Completing the square for a hindered plane rotor

(a) A plane rotor has H = −d²/dθ² + V with V = −cos 2θ, on 2π-periodic functions and in units of its rotational constant. E₀ is its lowest energy. Bound E₀ from below by factorizing H, and from above by a trial state.
(b) As in (a), with V = −9 cos 2θ.

Bounds are rounded outwards (lower ones down, upper ones up). Gaps, and the percentages by which bounds miss, come from the rounded numbers as printed.

(a) The ground state has no node, so work among states even in θ. With c = cos θ ∈ [−1, 1], V = 1 − 2c².

For real W(θ), integrating ‖ψ′ + Wψ‖² by parts gives H = A†A + U, with A = d/dθ + W and U = V + W′ − W². As A†A ≥ 0, E₀ ≥ inf U, and a number lies under U if the difference can be written with no negative term.

With W = ac sin θ, U = a²c⁴ + (−a² + 2a − 2)c² + 1 − a, and inf U is largest near a = 0.862. For W = (4c/5) sin θ,
  W′ = 8c²/5 − 4/5 and W² = 16c²/25 − 16c⁴/25
  U = 16c⁴/25 − 26c²/25 + 1/5
  U + 9/40 = 16c⁴/25 − 26c²/25 + 17/40 = (16/25)(c² − 13/16)² + 1/400 ≥ 0
so E₀ ≥ −9/40 = −0.225.

With W = (bc³ + ac) sin θ, U = b²c⁸ + (2ab − b²)c⁶ + (a² − 2ab + 4b)c⁴ + (−a² + 2a − 3b − 2)c² + 1 − a, and inf U is largest near a = 1.08 and b = −0.211. For W = (107c/100 − 41c³/200) sin θ,
  W′ = −41c⁴/50 + 551c²/200 − 107/100 and W² = −1681c⁸/40000 + 19229c⁶/40000 − 3959c⁴/2500 + 11449c²/10000
  U = 1681c⁸/40000 − 19229c⁶/40000 + 1909c⁴/2500 − 3899c²/10000 − 7/100
  U + 27/200 = (1 − c²)[(c² − 2/5)²(10127/25000 − 1681c²/40000) + 92c²/15625 + 117/625000] ≥ 0
so E₀ ≥ −27/200 = −0.135.

Upper bound. The mean energy of any trial state is at least E₀. Take ψ = 1 + 2c²/3, so that ψ′ = −(4c/3) sin θ. Averaging over the normalized measure, ⟨cⁿ⁺²⟩/⟨cⁿ⟩ = (n + 1)/(n + 2) and odd moments vanish, so ⟨c²⟩ = 1/2, ⟨c⁴⟩ = 3/8 and ⟨c⁶⟩ = 5/16. Then
  norm = ⟨4c⁴/9 + 4c²/3 + 1⟩ = 1/6 + 2/3 + 1 = 11/6
  kinetic = ⟨−16c⁴/9 + 16c²/9⟩ = −2/3 + 8/9 = 2/9
  potential = ⟨−8c⁶/9 − 20c⁴/9 − 2c²/3 + 1⟩ = −5/18 − 5/6 − 1/3 + 1 = −4/9
and E₀ ≤ (2/9 − 4/9)/(11/6) = −4/33 < −0.121212.

A more flexible state does better. Take ψ = 1 + 14c²/25 + 2c⁴/25, so that ψ′ = (−8c³/25 − 28c/25) sin θ. With ⟨c⁸⟩ = 35/128 and ⟨c¹⁰⟩ = 63/256 as well,
  norm = ⟨4c⁸/625 + 56c⁶/625 + 296c⁴/625 + 28c²/25 + 1⟩ = 7/4000 + 7/250 + 111/625 + 14/25 + 1 = 35347/20000
  kinetic = ⟨−64c⁸/625 − 384c⁶/625 − 336c⁴/625 + 784c²/625⟩ = −7/250 − 24/125 − 126/625 + 392/625 = 257/1250
  potential = ⟨−8c¹⁰/625 − 108c⁸/625 − 536c⁶/625 − 1104c⁴/625 − 22c²/25 + 1⟩ = −63/20000 − 189/4000 − 67/250 − 414/625 − 11/25 + 1 = −263/625
and E₀ ≤ (257/1250 − 263/625)/(35347/20000) = −4304/35347 < −0.121764.

So −0.135000 ≤ E₀ ≤ −0.121764, a gap of 1.5% of the zero-point energy (0.878). Numerically (uncertified) E₀ ≈ −0.1217655. On the same scale the lower bounds −0.225000 and −0.135000 miss it by 12% and 1.5%, and the upper bounds −0.121212 and −0.121764 by 0.063% and 0.00017%. In the numerical state, and for the last W, ⟨A†A⟩ makes up under 1% of E₀ + 27/200 and ⟨U + 27/200⟩ the rest.

(b) With c = cos θ ∈ [−1, 1], V = 9 − 18c².

With W = ac sin θ, U = a²c⁴ + (−a² + 2a − 18)c² + 9 − a, and inf U is largest near a = 3.71. For W = (7c/2) sin θ,
  W′ = 7c² − 7/2 and W² = 49c²/4 − 49c⁴/4
  U = 49c⁴/4 − 93c²/4 + 11/2
  U + 4337/784 = 49c⁴/4 − 93c²/4 + 8649/784 = (49/4)(c² − 93/98)² ≥ 0
so E₀ ≥ −4337/784 > −5.532.

With W = (bc³ + ac) sin θ, U = b²c⁸ + (2ab − b²)c⁶ + (a² − 2ab + 4b)c⁴ + (−a² + 2a − 3b − 18)c² + 9 − a, and inf U is largest near a = 5.76 and b = −1.90. For W = (29c/5 − 39c³/20) sin θ,
  W′ = −39c⁴/5 + 349c²/20 − 29/5 and W² = −1521c⁸/400 + 10569c⁶/400 − 2813c⁴/50 + 841c²/25
  U = 1521c⁸/400 − 10569c⁶/400 + 2423c⁴/50 − 3419c²/100 + 16/5
  U + 103/20 = (1 − c²)[(c² − 2/3)²(1179/80 − 1521c²/400) + (45/16)(c² − 4/5)²] ≥ 0
so E₀ ≥ −103/20 = −5.15.

Upper bound. Take ψ = 1 + 58c², so that ψ′ = −116c sin θ. Averaging over the normalized measure, ⟨cⁿ⁺²⟩/⟨cⁿ⟩ = (n + 1)/(n + 2) and odd moments vanish, so ⟨c²⟩ = 1/2, ⟨c⁴⟩ = 3/8 and ⟨c⁶⟩ = 5/16. Then
  norm = ⟨3364c⁴ + 116c² + 1⟩ = 2523/2 + 58 + 1 = 2641/2
  kinetic = ⟨−13456c⁴ + 13456c²⟩ = −5046 + 6728 = 1682
  potential = ⟨−60552c⁶ + 28188c⁴ + 1026c² + 9⟩ = −37845/2 + 21141/2 + 513 + 9 = −7830
and E₀ ≤ (1682 − 7830)/(2641/2) = −12296/2641 < −4.655.

A more flexible state does better. Take ψ = 1 + 3c² + 16c⁴, so that ψ′ = (−64c³ − 6c) sin θ. With ⟨c⁸⟩ = 35/128 and ⟨c¹⁰⟩ = 63/256 as well,
  norm = ⟨256c⁸ + 96c⁶ + 41c⁴ + 6c² + 1⟩ = 70 + 30 + 123/8 + 3 + 1 = 955/8
  kinetic = ⟨−4096c⁸ + 3328c⁶ + 732c⁴ + 36c²⟩ = −1120 + 1040 + 549/2 + 18 = 425/2
  potential = ⟨−4608c¹⁰ + 576c⁸ + 126c⁶ + 261c⁴ + 36c² + 9⟩ = −1134 + 315/2 + 315/8 + 783/8 + 18 + 9 = −3249/4
and E₀ ≤ (425/2 − 3249/4)/(955/8) = −4798/955 < −5.024.

So −5.150 ≤ E₀ ≤ −5.024, a gap of 3.2% of the zero-point energy (3.97). Numerically (uncertified) E₀ ≈ −5.0330. On the same scale the lower bounds −5.532 and −5.150 miss it by 13% and 2.9%, and the upper bounds −4.655 and −5.024 by 9.5% and 0.23%. In the numerical state, and for the last W, ⟨A†A⟩ makes up 19% of E₀ + 103/20 and ⟨U + 103/20⟩ the other 81%.